An electron and a repulsive charge in a disc with a magnetic field: hypervirial bounds

In effective atomic units, H = ½(−i∇ + A)² + 1/r acts in the 2D continuum region r < 6, with ψ = 0 at r = 6. The vector potential A_φ = 0.05r describes a uniform field B = 0.1. States go as e^(imφ). Use moments of the density to locate E, the lowest level with m = −1, and its force on the wall at r = R = 6, meaning −∂E/∂R at fixed potential. Levels are counted within that sector.

Bounds, including intermediate ones, are rounded outwards (lower ones down, upper ones up), and the e at which the search starts is rounded down. Gaps come from the printed numbers.

Here ½(m/r + A_φ)² = 0.5/r² − 0.05 + 0.00125r². With r = 6x and e = 72E, u = √r × (radial function) obeys −u″ + Qu = eu, where Q = (3/4)/x² + 12/x − 18/5 + (81/25)x². Let ∫u² dx = 1 and w = u′(1)². For g(0) = 0, the commutator with g∂ + ∂g gives ⟨Dg⟩ = g(1)w, where Dg = ½g‴ + 2(e − Q)g′ − Q′g. So
  g = x: w = 2e − 12⟨1/x⟩ + 36/5 − (324/25)⟨x²⟩
  g = x²: w = 4e⟨x⟩ − (3/2)⟨1/x⟩ − 36 + (72/5)⟨x⟩ − (486/25)⟨x³⟩
  g = x³: w = 6e⟨x²⟩ − 60⟨x⟩ + (108/5)⟨x²⟩ − (648/25)⟨x⁴⟩
  g = x⁴: w = 8e⟨x³⟩ + (15/2)⟨x⟩ − 84⟨x²⟩ + (144/5)⟨x³⟩ − (162/5)⟨x⁵⟩
  g = x⁵: w = 10e⟨x⁴⟩ + 24⟨x²⟩ − 108⟨x³⟩ + 36⟨x⁴⟩ − (972/25)⟨x⁶⟩
  g = x⁶: w = 12e⟨x⁵⟩ + (105/2)⟨x³⟩ − 132⟨x⁴⟩ + (216/5)⟨x⁵⟩ − (1134/25)⟨x⁷⟩
  g = x⁷: w = 14e⟨x⁶⟩ + 96⟨x⁴⟩ − 156⟨x⁵⟩ + (252/5)⟨x⁶⟩ − (1296/25)⟨x⁸⟩
  g = x⁸: w = 16e⟨x⁷⟩ + (315/2)⟨x⁵⟩ − 180⟨x⁶⟩ + (288/5)⟨x⁷⟩ − (1458/25)⟨x⁹⟩
If Dg > 0 inside and g(1) ≤ 0, the two sides have opposite signs, so no level has that e. Dg is linear in e, so checking two energies excludes all between. The windows below are placed knowing the levels, from local-energy bounds.

Since 1/r − 0.05 + 0.00125r² ≥ 97/600, and the lowest level without it is at least 0.2039, E ≥ 0.3655. The search therefore starts at e = 26.

g = 2x − 16x² + 73x³ − 176x⁴ + 178x⁵ − 61x⁶ has g(1) = 0 and
  x·Dg = e(4x − 64x² + 438x³ − 1408x⁴ + 1780x⁵ − 732x⁶) + (2952/5)x − (29652/5)x² + (515172/25)x³ − (1359213/50)x⁴ + (314196/25)x⁵ + (15336/5)x⁶ − (173016/25)x⁷ + (69174/25)x⁸.
At e = 26 that is (3472/5)x − (37972/5)x² + (799872/25)x³ − (3189613/50)x⁴ + (1471196/25)x⁵ − (79824/5)x⁶ − (173016/25)x⁷ + (69174/25)x⁸, which stays above 6.6x on 0 < x < 1, coming closest near x = 0.30.
At e = 28 that is (3512/5)x − (38612/5)x² + (821772/25)x³ − (3330413/50)x⁴ + (1560196/25)x⁵ − (87144/5)x⁶ − (173016/25)x⁷ + (69174/25)x⁸, which stays above 0.65x on 0 < x < 1, coming closest near x = 0.56.
This excludes 26 ≤ e ≤ 28.

g = 5x − 41x² + 166x³ − 348x⁴ + 371x⁵ − 190x⁶ + 37x⁷ has g(1) = 0 and
  x·Dg = e(10x − 164x² + 996x³ − 2784x⁴ + 3710x⁵ − 2280x⁶ + 518x⁷) + 3/2 + 1512x − (65802/5)x² + (208284/5)x³ − (1481709/25)x⁴ + (942132/25)x⁵ − (13524/5)x⁶ − (313992/25)x⁷ + (43092/5)x⁸ − (47952/25)x⁹.
At e = 28 that is 3/2 + 1792x − (88762/5)x² + (347724/5)x³ − (3430509/25)x⁴ + (3539132/25)x⁵ − (332724/5)x⁶ + (48608/25)x⁷ + (43092/5)x⁸ − (47952/25)x⁹, which stays above 0.69 on 0 < x < 1, coming closest near x = 0.36.
At e = 31 that is 3/2 + 1822x − (91222/5)x² + (362664/5)x³ − (3639309/25)x⁴ + (3817382/25)x⁵ − (366924/5)x⁶ + (87458/25)x⁷ + (43092/5)x⁸ − (47952/25)x⁹, which stays above 0.16 on 0 < x < 1, coming closest near x = 0.65.
This excludes 28 ≤ e ≤ 31.

g = 3x − 51x² + 381x³ − 1652x⁴ + 3853x⁵ − 4723x⁶ + 2876x⁷ − 687x⁸ has g(1) = 0 and
  x·Dg = e(6x − 204x² + 2286x³ − 13216x⁴ + 38530x⁵ − 56676x⁶ + 40264x⁷ − 10992x⁸) + 81/2 + (9288/5)x − (179922/5)x² + (5985768/25)x³ − (35533383/50)x⁴ + (25709112/25)x⁵ − (7073673/10)x⁶ + (2970144/25)x⁷ + (4366602/25)x⁸ − (3727296/25)x⁹ + (1001646/25)x¹⁰.
At e = 41 that is 81/2 + (10518/5)x − (221742/5)x² + (8328918/25)x³ − (62626183/50)x⁴ + (65202362/25)x⁵ − (30310833/10)x⁶ + (44240744/25)x⁷ − (6900198/25)x⁸ − (3727296/25)x⁹ + (1001646/25)x¹⁰, which stays above 1.2 on 0 < x < 1, coming closest near x = 0.57.
At e = 56 that is 81/2 + (10968/5)x − (237042/5)x² + (9186168/25)x³ − (72538183/50)x⁴ + (79651112/25)x⁵ − (38812233/10)x⁶ + (59339744/25)x⁷ − (11022198/25)x⁸ − (3727296/25)x⁹ + (1001646/25)x¹⁰, which stays above 0.6 on 0 < x < 1, coming closest near x = 0.36.
This excludes 41 ≤ e ≤ 56.

Local-energy bounds show that the lowest level is the only one between e = 31 and 41, with the next Δ ≈ 41.5 higher. For each degree of g, linear programs extend chains of excluded windows inwards from those two values until the steps become small, each aimed part of the way to the known level and checked exactly. On what is left, any g with g(1) = 1 puts w between the extremes of Dg.
degree | new windows | e ≥ | e ≤ | gap/Δ | w ≥ | w ≤ | seconds
4 | 0 | 31 | 41 | 0.24 | 5 | 63 | 0.06
6 | 0 | 31 | 41 | 0.24 | 7 | 62 | 0.08
8 | 10 | 33.4 | 35.8 | 0.058 | 46.1 | 52.2 | 0.3
10 | 13 | 34.83 | 34.98 | 0.0036 | 50.24 | 50.77 | 0.4
12 | 9 | 34.867 | 34.910 | 0.0010 | 50.49 | 50.68 | 0.4
14 | 13 | 34.8949 | 34.9031 | 2.0e-4 | 50.605 | 50.661 | 0.7
16 | 6 | 34.8990 | 34.9031 | 9.9e-5 | 50.636 | 50.660 | 0.5
The best of these give 0.484708 ≤ E ≤ 0.484766, and the force w/(2R³) = w/432 lies between 0.117212 and 0.117269.

The eigenfunction has e ≈ 34.90, ⟨1/x⟩ ≈ 1.763, ⟨x⟩ ≈ 0.6144 and ⟨x²⟩ ≈ 0.4006 (uncertified), so the first relation reads w ≈ 69.80 − 21.16 + 7.20 − 5.19 ≈ 50.7.